Ten neutrons in the 0i13/2 shell with a Gaussian force: bounds on the lowest I = 4 level

Ten neutrons occupy one j = 13/2 orbit, a finite basis of 14 states, as in the simplest model of ¹⁹²Pb on a ¹⁸²Pb core. In MeV,
H = −2 n₀ − 1.4 n₂ − 0.85 n₄ − 0.59 n₆ − 0.49 n₈ − 0.47 n₁₀ − 0.51 n₁₂,
where n_J counts the pairs of angular momentum J = 0, 2, …, 12. The pair energies come, scaled and rounded, from an attraction ∝ exp(−r²/μ²) that is the same in all partial waves, with μ = 1 in units of the oscillator length. Bound E, the lowest of the five levels with total spin I = 4.

Bounds are rounded outwards (lower ones down, upper ones up), and the certificate's collected terms down. Gaps and percentages come from the printed numbers.

⟨H⟩ depends only on the mean n_J ≥ 0, so minimizing it under any conditions that every state obeys bounds E from below. There are 10·9/2 = 45 pairs, so E ≥ 45·(−2) = −90. Written as a sum over pairs, I² fixes X = 6 n₂ + 20 n₄ + 42 n₆ + 72 n₈ + 110 n₁₀ + 156 n₁₂ at I(I + 1) + 10·8·j(j + 1) = 20 + 3900 = 3920. These sum rules give −52.56, at n₀ = 775/39 and n₁₂ = 980/39.

The square of the rank-k multipole operator (k = 2, …, 13) can't be negative. Recoupled into pairs, it is G_k = 10 + 2 Σ R_k(J) n_J ≥ 0, with R_k(J) = −14{13/2 13/2 J; 13/2 13/2 k} (a 6j symbol). The four holes form pairs too. In a channel of w = 2J + 1 states, reordering the operators counts h_J = n_J + w(1 − 2·10/14) ≥ 0 of them, so n₀ ≥ 3/7, n₂ ≥ 15/7, n₄ ≥ 27/7, n₆ ≥ 39/7, n₈ ≥ 51/7, n₁₀ ≥ 9 and n₁₂ ≥ 75/7. With v particles unpaired (the seniority), the quasi-spin Casimir gives n₀ = (10 − v)(6 − v)/28. The levels divide into 1 with v = 2 and 4 with v = 4, so n₀ ≤ 8/7.

Of these 20 inequalities the minimum violates twelve. Each step imposes the violated one that raises the bound most. Only the closest runners-up are named, and bounds come from the unrounded minima.
1. G₁₃ ≈ 10 − 2 n₀ − 1.3 n₂ − 0.4673 n₄ − 0.0885 n₆ − 0.008 n₈ − 0.0003 n₁₀ − 3×10⁻⁶ n₁₂ is −29.7 there. Imposing G₁₃ ≥ 0 gives E ≥ −30.71, at n₀ ≈ 4.04, n₆ ≈ 21.66 and n₁₂ ≈ 19.30. In its place, G₃ (which was −48) would give −33.83, G₅ (which was −50) would give −39.33 and n₀ ≤ 8/7 would give −41.99.
2. G₄ = 10 + (7956 n₀ + 3519 n₂ − 2263 n₄ − 3006 n₆ + 1494 n₈ + 2349 n₁₀ − 3861 n₁₂)/3978 is −17.0 there. Imposing G₄ ≥ 0 gives E ≥ −30.21, at n₀ ≈ 4.45, n₆ ≈ 11.23, n₈ ≈ 13.41 and n₁₂ ≈ 15.92. In its place, n₁₀ ≥ 9 would give −30.29, n₀ ≤ 8/7 would give −30.39 and G₇ (which was −15) would give −30.43.
3. Imposing n₀ ≤ 8/7 gives E ≥ −29.76, at n₀ = 8/7, n₂ ≈ 4.95, n₆ ≈ 14.47, n₁₀ ≈ 11.53 and n₁₂ ≈ 12.91. In its place, G₁₁ (which was −13) would give −29.93.
4. Imposing n₄ ≥ 27/7 gives E ≥ −29.73, at n₀ = 8/7, n₂ ≈ 3.79, n₄ = 27/7, n₆ ≈ 11.04, n₁₀ ≈ 12.38 and n₁₂ ≈ 12.79. In its place, G₁₁ (which was −1.5) would give −29.74.
5. Imposing n₈ ≥ 51/7 gives E ≥ −29.73, at n₀ = 8/7, n₂ ≈ 3.96, n₄ = 27/7, n₆ ≈ 7.89, n₈ = 51/7, n₁₀ ≈ 6.33 and n₁₂ ≈ 14.53. In its place, G₃ (which was −3.0) would give −29.73.
6. Imposing n₁₀ ≥ 9 gives E ≥ −29.64, at n₀ = 8/7, n₂ ≈ 1.45, n₄ ≈ 12.34, n₈ = 51/7, n₁₀ = 9 and n₁₂ ≈ 13.78. In its place, G₅ (which was −2.9) would give −29.71.
7. G₃ = 10 − (48620 n₀ + 31603 n₂ + 2105 n₄ − 19994 n₆ − 16654 n₈ + 10725 n₁₀ + 17303 n₁₂)/24310 is −4.03 there. Imposing G₃ ≥ 0 gives E ≥ −29.43, at n₀ = 8/7, n₂ ≈ 4.24, n₄ = 27/7, n₆ ≈ 3.48, n₈ ≈ 11.32, n₁₀ = 9 and n₁₂ ≈ 11.96. In its place, n₆ ≥ 39/7 would give −29.61.
8. G₅ = 10 − (184756 n₀ + 39083 n₂ − 81415 n₄ − 2886 n₆ + 64614 n₈ − 60159 n₁₀ + 73931 n₁₂)/92378 is −2.20 there. Imposing G₅ ≥ 0 gives E ≥ −29.43, at n₀ = 8/7, n₂ ≈ 3.85, n₄ = 27/7, n₆ ≈ 6.76, n₈ ≈ 7.56, n₁₀ = 9 and n₁₂ ≈ 12.83. In its place, n₆ ≥ 39/7 would give −29.43.
Now all 20 hold, and G₁₃, G₄ and n₈ ≥ 51/7 are no longer tight. For a certificate, subtract the conditions with rounded multipliers, collect terms, and give all 45 pairs the lowest coefficient:
H ≥ H − 0.35782 (8/7 − n₀) − 0.11606 h₄ − 0.17464 h₁₀ − 0.30044 G₃ − 0.0021003 G₅ − 0.0047604 (X − 3920)
≥ 17.2458 − 1.0371 n₀ − 1.0372 n₂ − 1.0372 n₄ − 1.0372 n₆ − 1.0372 n₈ − 1.0372 n₁₀ − 1.0371 n₁₂
≥ 17.2458 − 45·1.0372 ≥ −29.43.
Leaving out one group at a time, the linear program falls to −30.28 without the odd-rank G_k, to −29.62 without seniority and to −29.61 without the hole pairs, and can spare the even-rank G_k.

Trial states in this sector bound E from above. The one of seniority 2, with n_J ≈ 1.14, 2.55, 4.83, 6.03, 8.44, 10.55, 11.45, gives E ≤ −28.45. One of greatest G₂, with n_J ≈ 0.46, 3.74, 4.82, 6.64, 7.59, 9.03, 12.70, gives E ≤ −28.62. The best I = 4 vector in 48 determinants (9 ms), with n_J ≈ 0.44, 3.90, 4.67, 6.47, 7.68, 9.26, 12.56, gives E ≤ −28.66. The best vector's excess of 0.77 MeV over −29.43 comes from the certificate's terms (multiplier times value in the unrounded state), led by 0.30044·1.20 for G₃ (47%), 0.35782·0.699 for (8/7 − n₀) (32%), 0.11606·0.817 for h₄ (12%) and 0.17464·0.261 for h₁₀ (6%). The other 3% is rounding and smaller terms.

For O of the form a†a†a† (T1) or a†a†a (T2), the three-body terms of O†O + OO† ≥ 0 cancel, which leaves 34 matrix conditions on the n_J, of size ≤ 7. Step 8 violates 13, above all T2 at rank 7/2. That one implies −126 n₀ − 61 n₂ + 134 n₄ + 33 n₆ − 48 n₈ + 94 n₁₀ − 75 n₁₂ ≥ 0, where step 8 has −118, and this cut alone gives −29.34. With all 34, a minimum (uncertified) has n_J ≈ 1.14, 3.32, 4.56, 6.46, 7.62, 9.29, 12.61.
conditions | E ≥ | gap | time
sum rules | −52.56 | 1797% | <1 ms
linear program | −29.43 | 58% | 1 ms
+ T1 | −29.43 | 58% | 20 ms
+ T2 | −29.16 | 38% | 40 ms
Gaps to the upper bound are shares of the 1.33 MeV of binding below −27.33, the mean energy of all states. So −29.16 ≤ E ≤ −28.66 MeV, with the lower bound from the T2 row, whose own certificate isn't printed.

Nearby spins have these numbers of levels, two lower bounds and upper bound.
I | levels | linear program | + T1, T2 | E ≤
0 | 2 | −29.73 | −29.67 | −29.65
2 | 4 | −29.50 | −29.21 | −29.08
3 | 1 | −29.21 | −28.88 | −27.87
4 | 5 | −29.43 | −29.16 | −28.66
5 | 3 | −29.12 | −28.80 | −27.96
6 | 5 | −29.32 | −29.06 | −28.34
7 | 3 | −29.00 | −28.69 | −27.83
8 | 6 | −29.18 | −28.89 | −28.18
The ground state lies at or below −29.65. Run on all 19 possible spins, listed or not, the linear program proves that it has I = 0, the least bound among the rest being −29.50 at I = 2.